Counting the bound states of the well 1/(1 + r²)^(5/2)

In the continuum in three dimensions, H = −∇² + V(r) (ħ = 1, mass ½), with V(r) = −500/(1 + r²)^(5/2). For E = 0, −90 and −200, limit the number N(ℓ) of levels below E with angular momentum ℓ, and the total Σ(2ℓ + 1)N(ℓ).

Limits and their constants are rounded outwards to the digits shown (lower ones down, upper ones up), before being turned into whole counts. The tables' limits and the percentages come from the printed numbers.

In t = ln r, N(ℓ) counts the levels of −d²/dt² − q below −λ², where λ = ℓ + ½ and q = r²(E − V). At E = 0, q = 500r²/(1 + r²)^(5/2), which peaks at r ≈ 0.82. As q ≤ 92.96 ≤ 10.5², only ℓ ≤ 9 can count (Hardy). Each nodal interval needs its own share of ∫q₊^p dt, where q₊ = max(q, 0) (Bargmann for p = 1, otherwise Glaser–Martin–Grosse–Thirring):
∫q₊ dt = 500/3 ≈ 166.67, times 1/2, gives N ≤ 83.34/λ
∫q₊² dt = 31250/3 ≈ 10417, times 3/16, gives N ≤ 1954/λ³
∫q₊⁴ dt = 3906250000/63 ≈ 6.2004×10⁷, times 945/8192, gives N ≤ 7153000/λ⁷
∫√q₊ dt ≈ 26.791, times 2/π, gives N ≤ 17.06, as V is monotonic (Calogero–Cohn)
Solvable wells in t, with y ∝ r^b, give both limits. Pöschl and Teller's c + Ay/(1 + y)² has ⌈(√(A + b²/4) − 2√(λ² − c))/b − ½⌉ levels. A negative count means none. Interval arithmetic proves:
(a) Aimed at ℓ = 6, y = (r/0.78)² allows q ≥ −10.35 + 396y/(1 + y)², so N ≥ ⌈9.462 − √(λ² + 10.35)⌉.
(b) Aimed at ℓ = 0, y = (r/0.79)^(5/2) allows q ≥ −0.19 + 368y/(1 + y)², so N ≥ ⌈7.189 − 4√(λ² + 0.19)/5⌉.
(c) Aimed at ℓ = 6, y = (r/0.79)^(5/2) allows q ≤ 10.2 + 352y/(1 + y)², so N ≤ ⌈7.022 − 4√(λ² − 10.2)/5⌉ for λ² > 10.2.
(d) Aimed at ℓ = 0, y = (r/0.78)² allows q ≤ 380y/(1 + y)², so N ≤ ⌈9.260 − λ⌉.
The table has the three integral limits that depend on λ, which are to be rounded down, and the lettered ones, which are to be rounded up. Then come the range that all the limits prove, Calogero and Cohn's included, and the true N from a validated node count.
ℓ | p=1 | p=2 | p=4 | (a) | (b) | (c) | (d) | proved | N
0 | 166.7 | 15700 | 916000000 | 6.20 | 6.65 | none | 8.76 | 7–9 | 8
1 | 55.6 | 579 | 419000 | 5.91 | 5.93 | none | 7.76 | 6–8 | 7
2 | 33.4 | 126 | 11800 | 5.38 | 5.15 | none | 6.76 | 6–7 | 6
3 | 23.9 | 45.6 | 1120 | 4.70 | 4.36 | 5.88 | 5.76 | 5–6 | 6
4 | 18.6 | 21.5 | 192 | 3.93 | 3.57 | 4.49 | 4.76 | 4–5 | 5
5 | 15.2 | 11.8 | 46.99 | 3.09 | 2.77 | 3.44 | 3.76 | 4 | 4
6 | 12.9 | 7.12 | 14.6 | 2.20 | 1.97 | 2.50 | 2.76 | 3 | 3
7 | 11.2 | 4.64 | 5.36 | 1.30 | 1.17 | 1.60 | 1.76 | 2 | 2
8 | 9.81 | 3.19 | 2.24 | 0.37 | 0.38 | 0.73 | 0.76 | 1 | 1
9 | 8.78 | 2.28 | 1.03 | −0.57 | −0.42 | −0.13 | −0.24 | 0 | 0
The total, 276, is bracketed by 7 + 18 + 30 + 35 + 36 + 44 + 39 + 30 + 17 = 256 and 9 + 24 + 35 + 42 + 45 + 44 + 39 + 30 + 17 = 285. For ℓ ≤ 9, Bargmann alone allows 1610, and all the integrals 750. Numerically, as λ rises from ½, N drops at λ ≈ 1.237, 2.395, 3.537, 4.668, 5.788, 6.901, 8.007 and 9.108. These have Σλ ≈ 41.641 and Σλ³ ≈ 1953.1, which are 50% and 99.95% of their Lieb–Thirring limits, 83.34 and 1954.

At E = −90, q = 500r²/(1 + r²)^(5/2) − 90r², which peaks at r ≈ 0.58 and vanishes at 0.993. As q ≤ 51.2 ≤ 7.5², only ℓ ≤ 6 can count. The integrals are about 62.747, 2219.5, 4081100 and 13.144, so N ≤ 31.38/λ, 416.2/λ³, 470800/λ⁷ and 8.37.
Morse's c + A(2y − y²) has ⌈(√A − √(λ² − c))/|b| − ½⌉ levels.
(a) Aimed at ℓ = 4, y = (r/0.58)^(5/4) allows q ≥ −19.84 + 70(2y − y²), so N ≥ ⌈6.193 − 4√(λ² + 19.84)/5⌉.
(b) Aimed at ℓ = 0, y = (r/0.61)^(3/2) allows q ≥ −3.08 + 51(2y − y²), so N ≥ ⌈4.260 − 2√(λ² + 3.08)/3⌉.
(c) Aimed at ℓ = 4, y = (r/0.54)³ allows q ≤ 6.03 + 188y/(1 + y)², so N ≤ ⌈4.098 − 2√(λ² − 6.03)/3⌉ for λ² > 6.03.
(d) Aimed at ℓ = 0, y = (r/0.48)^(5/2) allows q ≤ 0.22 + 232y/(1 + y)², so N ≤ ⌈5.614 − 4√(λ² − 0.22)/5⌉.
ℓ | p=1 | p=2 | p=4 | (a) | (b) | (c) | (d) | proved | N
0 | 62.8 | 3330 | 60300000 | 2.60 | 3.04 | none | 5.48 | 4–6 | 4
1 | 20.92 | 124 | 27600 | 2.43 | 2.72 | none | 4.48 | 3–5 | 3
2 | 12.6 | 26.7 | 772 | 2.10 | 2.22 | 3.79 | 3.65 | 3–4 | 3
3 | 8.97 | 9.71 | 73.2 | 1.66 | 1.64 | 2.44 | 2.84 | 2–3 | 2
4 | 6.98 | 4.57 | 12.6 | 1.12 | 1.03 | 1.59 | 2.04 | 2 | 2
5 | 5.71 | 2.51 | 3.10 | 0.53 | 0.41 | 0.82 | 1.24 | 1 | 1
6 | 4.83 | 1.52 | 0.97 | −0.12 | −0.23 | 0.09 | 0.43 | 0 | 0
The total, 71, is bracketed by 4 + 9 + 15 + 14 + 18 + 11 = 71 and 6 + 15 + 20 + 21 + 18 + 11 = 91.

At E = −200, q = 100r²(5/(1 + r²)^(5/2) − 2), which peaks at r ≈ 0.43 and vanishes at 0.665. As q ≤ 23.52 ≤ 5.5², only ℓ ≤ 4 can count. The integrals are about 26.217, 419.42, 161140 and 8.2738, so N ≤ 13.11/λ, 78.65/λ³, 18590/λ⁷ and 5.27.
(a) Aimed at ℓ = 3, y = (r/0.43)^(3/2) allows q ≥ −5.7 + 29(2y − y²), so N ≥ ⌈3.090 − 2√(λ² + 5.7)/3⌉.
(b) Aimed at ℓ = 0, y = (r/0.43)² allows q ≥ 23(2y − y²), so N ≥ ⌈1.897 − λ/2⌉.
(c) Aimed at ℓ = 3, y = (r/0.4)⁴ allows q ≤ 6 + 76y/(1 + y)², so N ≤ ⌈1.737 − √(λ² − 6)/2⌉ for λ² > 6.
(d) Aimed at ℓ = 0, y = (r/0.37)^(5/2) allows q ≤ 0.1 + 100y/(1 + y)², so N ≤ ⌈3.532 − 4√(λ² − 0.1)/5⌉.
ℓ | p=1 | p=2 | p=4 | (a) | (b) | (c) | (d) | proved | N
0 | 26.3 | 630 | 2380000 | 1.46 | 1.64 | none | 3.23 | 2–4 | 2
1 | 8.74 | 23.4 | 1090 | 1.21 | 1.14 | none | 2.36 | 2–3 | 2
2 | 5.25 | 5.04 | 30.5 | 0.78 | 0.64 | 1.49 | 1.55 | 1–2 | 1
3 | 3.75 | 1.84 | 2.89 | 0.26 | 0.14 | 0.49 | 0.75 | 1 | 1
4 | 2.92 | 0.87 | 0.50 | −0.31 | −0.36 | −0.15 | −0.05 | 0 | 0
The total, 20, is bracketed by 2 + 6 + 5 + 7 = 20 and 4 + 9 + 10 + 7 = 30.